Bounds on the magnetization curve of the mixed-spin (1, 1/2) Heisenberg antiferromagnet on the hexagonal pyrochlore lattice, J = (1, 1)

Spins 1 (A sites) and 1/2 (B sites) sit on the infinite hexagonal pyrochlore lattice (corner-sharing tetrahedra on the sites of hexagonal diamond). Its 3D cell has eight sites (A1 to A6, B1, B2), and A2(1,1,0) is A2 shifted by (1,1,0) cells. Each cell's 24 bonds form two symmetry classes:
class 1, J₁ = 1: A1–A2, A1–A2(1,1,0), A1–A3, A1–A3(1,0,0), A2–A3, A2–A3(0,−1,0), A4–A5, A4–A5(0,1,0), A4–A6, A4–A6(1,1,0), A5–A6, A5–A6(1,0,0) (making sheets)
class 2, J₂ = 1: A1–B1(1,0,0), A1–B2, A2–B1(0,−1,0), A2–B2, A3–B1, A3–B2, A4–B1, A4–B2(0,1,1), A5–B1, A5–B2(0,0,1), A6–B1, A6–B2(−1,0,1) (making a connected net)
H = Σ J Sᵢ·Sⱼ − h Σ Sᶻᵢ counts each bond once, with ħ = 1. Bound the ground-state energy per site e at every h ≥ 0, and the field h* at which all spins become polarized.

Decimal bounds and ranges are rounded outwards (lower ends down, upper ends up), the cone's coefficient of sin²θ up and its highest h down. Gaps and the trial energy's size come from the rounded bounds.

Let c₁, c₂ be the mean of ⟨S·S⟩ over each class, and m that of ⟨Sᶻ⟩, which by site letter is m = (3/4)m(A) + (1/4)m(B). Then e = (3/2)c₁ + (3/2)c₂ − hm. A piece with total spin T has Tᶻ ≤ T, so any rising line under its levels, plotted against T, is an operator inequality in Tᶻ. Averaged over the piece's symmetry copies, it holds for these means in any state. S₁, S₂, … are a piece's spins as listed, and a sum of spins shares its letter with its quantum number.

The bond A1–A2 has levels −2, −1, 1 at T = 0, 1, 2, so c₁ ≥ max[−2, 2m(A) − 2, 4m(A) − 3].
The bond B1(1,0,0)–A1 has levels −1, 1/2 at T = 1/2, 3/2, so c₂ ≥ max[−1, (3/2)m(A) + (3/2)m(B) − 7/4].
(a) On the tetrahedron {B2, A1, A2, A3}, T = S₁+S₂+S₃+S₄ gives S₁·S₂ + S₁·S₃ + S₁·S₄ + S₂·S₃ + S₂·S₄ + S₃·S₄ = (1/2)T(T+1) − 27/8. Its lowest level for each T is −3, −3/2, 1, 9/2 at T = 1/2, 3/2, 5/2, 7/2, and Tᶻ averages to 3m(A) + m(B). So
  3c₁ + 3c₂ ≥ max[−3, (9/2)m(A) + (3/2)m(B) − 15/4, (15/2)m(A) + (5/2)m(B) − 21/4, (21/2)m(A) + (7/2)m(B) − 31/4].

Minimizing e under these, with c₁ ≤ 1, c₂ ≤ 1/2, |m(A)| ≤ 1 and |m(B)| ≤ 1/2, gives a broken line:
h | optimal c₁, c₂ | optimal m(A), m(B) | e ≥
0 to 3 | 0, −1 | 0, 1/2 | −3/2 − (1/8)h
3 to 5 | 1/2, −1 | 1/2, 0 | −3/4 − (3/8)h
5 to 7 | 1, −2/3 | 8/9, −1/6 | 1/2 − (5/8)h
above 7 | 1, 1/2 | 1, 1/2 | 9/4 − (7/8)h
As e is concave in h, and its slope is at least −7/8, only the corners need proof, each by a positive combination of the inequalities:
  h = 0: e = (3/2)(c₁ + c₂) ≥ −3/2
  h = 3: e = (3/4)(2c₁ + 2c₂ − 3m(A) − m(B)) ≥ −15/8
  h = 5: e = (1/4)(6c₁ + 6c₂ − 15m(A) − 5m(B)) ≥ −21/8
  h = 7: e = (1/4)(6c₁ + 6c₂ − 21m(A) − 7m(B)) ≥ −31/8

Trial states give upper bounds. In the cone state the spins have azimuth 0° at A1, 270° at A2, 150° at A3, 270° at A4, 150° at A5, 60° at A6, 315° at B1, 105° at B2, advancing by 300°, 0° and 0° per cell along the axes, and one polar angle θ. So e ≤ −0.8124 sin²θ + (9/4) cos²θ − (7/8)h cos θ, which is least at cos θ ≈ 0.1429 h, up to 1.
State 1 has A1, A4, B1 and B2 down and the rest up: c₁ = −1/3, c₂ = −1/6 and m = 1/8, so e ≤ −3/4 − (1/8)h.
State 2 has A1 and A4 down and the rest up: c₁ = −1/3, c₂ = 1/6 and m = 3/8, so e ≤ −1/4 − (3/8)h.
State 3 has B1 and B2 down and the rest up: c₁ = 1, c₂ = −1/2 and m = 5/8, so e ≤ 3/4 − (5/8)h.
State 4 has all spins up: c₁ = 1, c₂ = 1/2 and m = 7/8, so e ≤ 9/4 − (7/8)h.

The pieces are added one at a time below. Gaps are relative to 0.812, the size of the trial energy at h = 0. The last column is what the inequalities allow once e is at most the trial energy, before that is rounded.
h | e ≥ from bonds | with (a) | e ≤ | gap | m over its saturated value
0 | −4.500 | −1.500 | −0.812 (cone) | 85% | ≤ 0.41
1 | −4.625 | −1.625 | −0.875 (state 1) | 92% | ≤ 0.50
2 | −4.750 | −1.750 | −1.062 (cone) | 85% | ≤ 0.60
3 | −4.875 | −1.875 | −1.375 (state 2) | 62% | ≤ 0.72
4 | −5.000 | −2.250 | −1.812 (cone) | 54% | 0.08 to 0.79
5 | −5.125 | −2.625 | −2.375 (state 3) | 31% | 0.28 to 0.86
6 | −5.250 | −3.250 | −3.062 (cone) | 23% | 0.49 to 0.93

Above h = 7 the lower bound equals the polarized state's energy, so h* ≤ 7. The cone is lower than that state up to h = 6.999. So 6.999 ≤ h* ≤ 7.000.